Closed-form bounds for a C₁₈H₁₄ hydrocarbon with three hexagons in the Hubbard model

The molecule is C₁₈H₁₄, with the SMILES C=C(c1ccccc1)c1ccc2ccccc2c1. Its 18 carbons, numbered in that order, have one π orbital each, and the 20 bonds are 1–2–…–8, 9–10–…–18, 2–9, 3–8, 9–18 and 12–17. The Hamiltonian is H = −t Σ hᵢⱼ + U Σ nᵢ↑nᵢ↓, where hᵢⱼ = Σσ (c†ᵢσ cⱼσ + h.c.) hops along a bond. Here t = 1 and U = 4, so energies are in units of t.

We bracket E₀, the lowest energy of this finite lattice model with 18 π electrons, from the bond graph and its spectrum. Working figures are rounded, while bounds come from interval arithmetic.

Bounds are rounded outwards (lower ones down, upper ones up), and working figures to the nearest. Gaps and percentages come from the printed bounds.

The graph is bipartite, with the nine atoms 1, 3, 5, 7, 9, 11, 13, 15 and 17 on one sublattice and nine on the other, so by Lieb's theorem the ground state has spin 0. Its adjacency matrix A has no zero eigenvalues, and the eigenvalues are ±x, where y = x² solves y⁹ − 20y⁸ + 163y⁷ − 706y⁶ + 1783y⁵ − 2713y⁴ + 2475y³ − 1295y² + 348y − 36 = 0. So x = 2.38997, 2.16960, 1.79036, 1.41421, 1.27366, 1 (twice), 0.70080 and 0.51201. Dropping the repulsion gives E₀ ≥ −2Σx ≥ −24.502.

At half filling the repulsion equals 2Σ(nᵢ − 1)². Give each atom all of its repulsion and half of each hop. Its d neighbours act as one orbital with hopping √d/2, so that star's lowest energy is 1 − √(1 + d). With one of degree 1, 12 of degree 2 and five of degree 3, E₀ ≥ −0.4143 − 12×0.7321 − 5×1.0000 = −14.1995.

Langer and Mattis's bound splits H − 18 by spin, into two copies of Tσ + Σsᵢ(nᵢσ − ½), where Tσ is one spin's hopping and sᵢ = 2nᵢ,−σ − 1 = ±1 is conserved. With s the diagonal matrix of those signs, each is at least −½tr√(A² + 1 − (As + sA)). Changing sign on one sublattice reverses only the last term, so by concavity it can be dropped:
E₀ ≥ 18 − tr√(A² + 1) ≈ 18 − 2(2.5907 + 2.3890 + 2.0507 + 1.7320 + 1.6193 + 2×1.4142 + 1.2211 + 1.1235) = −13.1094, and the certified bound is E₀ ≥ −13.110.

Counting closed walks avoids the eigenvalues. From tr A² = 40, Jensen's inequality gives E₀ ≥ 18 − 18√(20/9 + 1) ≥ −14.311. The graph has 20 bonds, 27 two-bond paths, 36 three-bond paths, five three-armed stars and three 6-cycles, so tr A⁴ = 2×20 + 4×27 = 148 and tr A⁶ = 2×20 + 12×27 + 6×36 + 12×5 + 12×3 = 676. The Gauss rule with these moments of y = x² has nodes at the roots of 133y² − 781y + 642, 0.9884 and 4.8838, with weights 12.2987 and 5.7013. It can only overestimate √(y + 1), whose fourth derivative is negative, so E₀ ≥ −13.172, which recovers 95% of the 1.201 that Jensen lost.

For upper bounds, let the two spins fill the negative levels of −A with opposite staggered potentials ±Δ. At Δ = 1.5, with ω = √(x² + Δ²), each eigenvalue ±x contributes −x²/ω to the hopping energy and Δ/ω to the total staggered moment.

x | eigenvalues | ω | x²/ω | Δ/ω
2.38997 | 2 | 2.82169 | 2.02430 | 0.53160
2.16960 | 2 | 2.63764 | 1.78461 | 0.56869
1.79036 | 2 | 2.33568 | 1.37236 | 0.64221
1.41421 | 2 | 2.06155 | 0.97014 | 0.72761
1.27366 | 2 | 1.96779 | 0.82438 | 0.76228
1.00000 | 4 | 1.80278 | 0.55470 | 0.83205
0.70080 | 2 | 1.65563 | 0.29664 | 0.90600
0.51201 | 2 | 1.58498 | 0.16540 | 0.94638

The hopping energy is −17.09446, and the moment per atom is m = 0.749874. Each atom's double occupancy is (1 − mᵢ²)/4, and uneven moments only lower the total, so this spin-density wave's repulsion is at most 18(1 − m²) ≈ 7.87840, and E₀ ≤ −9.216. A self-consistent unrestricted determinant reaches −9.254, with |n↑ − n↓| = 0.88 (1), 0.77 (4, 8, 10, 11, 13, 16, 18), 0.76 (5, 6, 7, 14, 15), 0.69 (2), 0.68 (3, 9) and 0.67 (12, 17) on the atoms in brackets.

A product of singlets puts the six-electron ground state on the hexagons {3, 4, 5, 6, 7, 8} and {9, 10, 11, 12, 17, 18} (at most −3.6687 each) and the two-electron one on 1–2, 13–14 and 15–16 (2 − √8 = −0.8284 each). The other five bonds average to zero, so E₀ ≤ −9.822.

With the product of singlets, −13.110 ≤ E₀ ≤ −9.822, a gap of 33% of that state's binding energy from separate atoms. The ground state is also a trial state at any other U′, with energy E₀ + (U′ − 4)D, where D = Σ⟨nᵢ↑nᵢ↓⟩. Langer and Mattis's bound is −20.509 at U′ = 1 and −6.337 at U′ = 11.5, so (−6.337 + 9.822)/7.5 ≤ D ≤ (−9.822 + 20.509)/3. The mean double occupancy D/18 therefore lies between 0.025 and 0.198.